A particle in a wavy disc with the harmonics 1, 3 and 6

A hard wall follows (1.25ρ cos t, ρ sin t), with ρ = 1 + 0.2 cos t + 0.1 cos 3t + 0.05 cos 6t. Bound the lowest eigenvalue λ of the continuum −∇² inside.

Bounds, including those on the sums u and v, are rounded outwards (lower ones down, upper ones up). Percentages come from the printed bounds.

The area is 1.2828125π, so Faber–Krahn gives λ ≥ 4.508. In polar coordinates, these two sums solve −∇²ψ = k²ψ exactly, for k = 2.15 and 2.25:

u = J₀(2.15r) + 0.4 J₁(2.15r) cos θ + 0.34 J₂(2.15r) cos 2θ + 0.67 J₃(2.15r) cos 3θ − 0.72 J₄(2.15r) cos 4θ + 0.03 J₅(2.15r) cos 5θ + 9.7 J₆(2.15r) cos 6θ
v = J₀(2.25r) + 0.43 J₁(2.25r) cos θ + 0.27 J₂(2.25r) cos 2θ + 0.67 J₃(2.25r) cos 3θ − 0.96 J₄(2.25r) cos 4θ + 0.56 J₅(2.25r) cos 5θ + 4.7 J₆(2.25r) cos 6θ

Along the part of the wall that symmetry doesn't repeat, with each term rounded to three decimals and left out if that gives zero:

t | r, θ | u on the wall | v on the wall
0° | 1.688, 0.0° | −0.394 + 0.033 + 0.150 + 0.269 − 0.161 + 0.003 + 0.296 = 0.196 | −0.403 + 0.006 + 0.111 + 0.280 − 0.240 + 0.061 + 0.179 = −0.006
15° | 1.561, 12.1° | −0.356 + 0.077 + 0.147 + 0.198 − 0.087 + 0.001 + 0.059 = 0.039 | −0.382 + 0.056 + 0.113 + 0.210 − 0.131 + 0.022 + 0.036 = −0.076
30° | 1.339, 24.8° | −0.217 + 0.139 + 0.106 + 0.052 + 0.013 − 0.001 − 0.076 = 0.016 | −0.265 + 0.130 + 0.085 + 0.056 + 0.020 − 0.014 − 0.047 = −0.035
45° | 1.212, 38.7° | −0.099 + 0.147 + 0.034 − 0.069 + 0.055 − 0.001 − 0.032 = 0.035 | −0.154 + 0.145 + 0.028 − 0.076 + 0.085 − 0.016 − 0.020 = −0.008
60° | 1.121, 54.2° | −0.003 + 0.121 − 0.046 − 0.128 + 0.038 + 0.027 = 0.009 | −0.060 + 0.124 − 0.038 − 0.141 + 0.059 + 0.017 = −0.039
75° | 0.999, 71.5° | 0.139 + 0.071 − 0.104 − 0.085 − 0.009 + 0.006 = 0.018 | 0.084 + 0.075 − 0.087 − 0.094 − 0.014 + 0.007 + 0.004 = −0.025
90° | 0.950, 90.0° | 0.199 − 0.123 − 0.026 − 0.013 = 0.037 | 0.145 − 0.103 − 0.041 − 0.008 = −0.007
105° | 1.038, 108.5° | 0.093 − 0.070 − 0.109 + 0.093 − 0.010 + 0.008 = 0.005 | 0.037 − 0.073 − 0.091 + 0.103 − 0.015 − 0.008 + 0.005 = −0.042
120° | 1.121, 125.8° | −0.003 − 0.121 − 0.046 + 0.128 + 0.038 + 0.027 = 0.023 | −0.060 − 0.124 − 0.038 + 0.141 + 0.059 + 0.017 = −0.005
135° | 1.052, 141.3° | 0.076 − 0.171 + 0.030 + 0.051 + 0.034 − 0.014 = 0.006 | 0.020 − 0.177 + 0.025 + 0.056 + 0.053 + 0.008 − 0.009 = −0.024
150° | 0.926, 155.2° | 0.229 − 0.210 + 0.077 − 0.023 + 0.004 − 0.010 = 0.067 | 0.176 − 0.222 + 0.065 − 0.026 + 0.006 + 0.003 − 0.006 = −0.004
165° | 0.909, 167.9° | 0.250 − 0.227 + 0.106 − 0.066 − 0.015 + 0.003 = 0.051 | 0.198 − 0.241 + 0.089 − 0.074 − 0.023 − 0.002 + 0.002 = −0.051
180° | 0.938, 180.0° | 0.215 − 0.230 + 0.121 − 0.088 − 0.025 + 0.012 = 0.005 | 0.161 − 0.244 + 0.102 − 0.098 − 0.039 − 0.005 + 0.008 = −0.115

A fine grid with a bound on the second derivative proves u ≥ 0.0017 and v ≤ −0.0030 on the whole wall. As v(0) = 1, a nodal domain of v lies inside, so λ ≤ 2.25² = 5.0625. If u were negative somewhere inside, that nodal domain would have the level 2.15², and so by Faber–Krahn an area of at least 1.251π. For r ≤ 0.2, |Jₘ(x)| ≤ (x/2)ᵐ/m! gives u ≥ J₀(0.43) − 0.096 > 0. The remaining area 1.2428125π is too small. So u is positive, and by Barta λ ≥ 2.15² = 4.6225. Linear programs for the coefficients, which must leave a margin for the gaps in the grid, give:

highest order | lower | upper | gap/upper | time
0 | 2.03 | 7.12 | 71% | 0.2 s
1 | 3.03 | 6.48 | 53% | 0.4 s
2 | 3.79 | 5.48 | 31% | 0.4 s
4 | 4.43 | 5.20 | 15% | 0.6 s
7 | 4.71 | 4.98 | 5.4% | 0.9 s
11 | 4.78 | 4.90 | 2.4% | 1.1 s
17 | 4.798 | 4.886 | 1.8% | 1.8 s

The best lower bound, 4.798, beats Faber–Krahn by 6.4%.